Ground-state bootstrap of two planar rotors with chiral coupling

The angles φⱼ have period 2π, and nⱼ = −i ∂/∂φⱼ has no cut-off. H = n₁² + 0.5n₂² + V, with
  V = cos 2φ₁ + 2 sin(φ₁ − φ₂) + cos 2φ₂ − 4 cos 3φ₂.
Bound the ground energy E₀ on both sides.

Bounds are rounded outwards (lower ones down, upper ones up). Gaps and growth factors come from the printed numbers.

The ground state is invariant under (φ₁, φ₂) → (−φ₁ + π, −φ₂). For an angle θ, write i[H, θ] = 2κm with [θ, m] = i, and V′ = i[m, V]. The stationarity of m sin tθ is the recursion 2κt⟨m cos tθ m⟩ = ⟨V′ sin tθ⟩ − ½κt³⟨cos tθ⟩. For instance, at t = 1:
  θ = 2φ₁: κ = 4, m = 0.5n₁, V′ = −sin 2φ₁ + cos(φ₁ − φ₂)
    ⟨m cos θ m⟩ = (−1 − 4⟨cos 2φ₁⟩ + ⟨sin(φ₁ + φ₂)⟩ + ⟨cos 4φ₁⟩ + ⟨sin(3φ₁ − φ₂)⟩)/16
  θ = φ₁ − φ₂: κ = 1.5, m = (2n₁ − n₂)/3, V′ = (−4 sin 2φ₁ + 6 cos(φ₁ − φ₂) + 2 sin 2φ₂ − 12 sin 3φ₂)/3
    ⟨m cos θ m⟩ = (−12⟨cos(φ₁ + φ₂)⟩ − 9⟨cos(φ₁ − φ₂)⟩ + 24⟨cos(φ₁ + 2φ₂)⟩ + 8⟨cos(3φ₁ − φ₂)⟩ + 12⟨sin(2φ₁ − 2φ₂)⟩ + 4⟨cos(φ₁ − 3φ₂)⟩ − 24⟨cos(φ₁ − 4φ₂)⟩)/36
  θ = 3φ₂: κ = 4.5, m = (1/3)n₂, V′ = (−2 cos(φ₁ − φ₂) − 2 sin 2φ₂ + 12 sin 3φ₂)/3
    ⟨m cos θ m⟩ = (24 − 4⟨cos φ₂⟩ − 4⟨sin(φ₁ + 2φ₂)⟩ − 27⟨cos 3φ₂⟩ + 4⟨sin(φ₁ − 4φ₂)⟩ + 4⟨cos 5φ₂⟩ − 24⟨cos 6φ₂⟩)/108

For a real periodic F, H is the local energy ε = (H exp F)/exp F plus a positive form in the operators ∂ⱼ − ∂ⱼF. Take
  F = −0.18 cos 2φ₁ − 0.51 sin(φ₁ − φ₂) − 0.16 cos 2φ₂ + 0.48 cos 3φ₂
  ∂₁F = 0.36 sin 2φ₁ − 0.51 cos(φ₁ − φ₂)
  ∂₂F = 0.51 cos(φ₁ − φ₂) + 0.32 sin 2φ₂ − 1.44 sin 3φ₂
  ε = −0.803875 + 0.2304 cos φ₂ + 0.28 cos 2φ₁ + 0.102 sin(φ₁ + φ₂) + 1.235 sin(φ₁ − φ₂) + 0.68 cos 2φ₂ + 0.3672 sin(φ₁ + 2φ₂) − 1.84 cos 3φ₂ + 0.0648 cos 4φ₁ + 0.1836 sin(3φ₁ − φ₂) − 0.195075 cos(2φ₁ − 2φ₂) + 0.0816 sin(φ₁ − 3φ₂) + 0.0256 cos 4φ₂ − 0.3672 sin(φ₁ − 4φ₂) − 0.2304 cos 5φ₂ + 0.5184 cos 6φ₂
A sum of squares proves ε ≥ −3.7, so E₀ ≥ −3.7. With more harmonics,
  F = −0.19 cos 2φ₁ − 0.59 sin(φ₁ − φ₂) − 0.14 cos 2φ₂ − 0.07 sin(φ₁ + 2φ₂) + 0.57 cos 3φ₂ + 0.02 sin(φ₁ − 4φ₂) − 0.02 cos 6φ₂
  ε = −1.09665 − 0.0196 sin φ₁ + 0.2394 cos φ₂ + 0.24 cos 2φ₁ + 0.1416 sin(φ₁ + φ₂) + 1.1663 sin(φ₁ − φ₂) + 0.72 cos 2φ₂ + 0.29925 sin(φ₁ + 2φ₂) + 0.0378 sin(φ₁ − 2φ₂) − 1.297 cos 3φ₂ + 0.0722 cos 4φ₁ + 0.2242 sin(3φ₁ − φ₂) − 0.265275 cos(2φ₁ − 2φ₂) + 0.0826 sin(φ₁ − 3φ₂) + 0.0028 cos 4φ₂ + 0.0266 sin(3φ₁ + 2φ₂) + 0.012 sin(φ₁ + 4φ₂) − 0.33285 sin(φ₁ − 4φ₂) − 0.2394 cos 5φ₂ − 0.00735 cos(2φ₁ + 4φ₂) − 0.1551 sin(φ₁ + 5φ₂) + 0.366825 cos 6φ₂ − 0.0076 sin(3φ₁ − 4φ₂) + 0.0354 cos(2φ₁ − 5φ₂) − 0.0112 sin(φ₁ − 6φ₂) + 0.1038 sin(φ₁ − 7φ₂) + 0.0168 cos 8φ₂ + 0.0084 sin(φ₁ + 8φ₂) − 0.1026 cos 9φ₂ − 0.0018 cos(2φ₁ − 8φ₂) − 0.0048 sin(φ₁ − 10φ₂) + 0.0036 cos 12φ₂
Now ε ≥ −3.31, so E₀ ≥ −3.31.

At level L, an operator O combines products of up to L of V's exponentials, and of up to L − 1 with one nⱼ. Every state has ⟨O†O⟩ ≥ 0, and the ground state is stationary and has ⟨O†[H, O]⟩ ≥ 0 too. The least and greatest ⟨H⟩ that they allow bound E₀, by exactly checked semidefinite duals. The gap is from the lower bound to the best trial energy, relative to the energy gained from V, −E₀ ≈ 2.79.

L | operators | lower, from ⟨O†O⟩ alone | lower | upper | gap | seconds
1 | 11 | −3.55 | −3.36 | none | 0.21 | 0.08
2 | 55 | −2.838 | −2.804 | −0.44 | 0.0065 | 2

Trial states give E₀ ≤ −2.744 (a product state) and E₀ ≤ −2.786 (all |nⱼ| ≤ 15). With constraints left out at level 2:

restriction | lower | distance from the best trial energy grows by
only multiples of one term's angle | −2.843 | ×3.2
⟨O†[H, O]⟩ ≥ 0 only at level 1, stationarity kept | −2.832 | ×2.6
no product of two exponentials | −2.95 | ×9.1
no new operator uses φ₁ − φ₂ | −2.850 | ×3.6
no new operator uses 2φ₂ | −2.89 | ×5.8

The constraints bound other means too. The last two columns are uncertified.

mean of | certified at level 2, with ⟨H⟩ ≤ the trial energy | an optimum of ⟨O†O⟩ ≥ 0 at level 1 | product state
sin(φ₁ − φ₂) | [−0.664, −0.619] | −0.59 | −0.63
cos 2φ₁ | [−0.200, −0.129] | −0.16 | −0.16
cos 2φ₂ | [−0.460, −0.392] | −0.71 | −0.46
cos 3φ₂ | [0.609, 0.642] | 0.66 | 0.64
n₁² | [0.37, 0.48] | 0.27 | 0.43
n₁n₂ | [−0.144, −0.085] | −0.097 | 0 within 10⁻⁴
n₂² | [2.22, 2.53] | 1.79 | 2.50

Second-order perturbation theory gives −3.486, which is provably too low. The harmonic approximation min V + ½Σω, with min V ≈ −6.801 and ω ≈ 3.00, 6.30, gives −2.151, which is provably too high.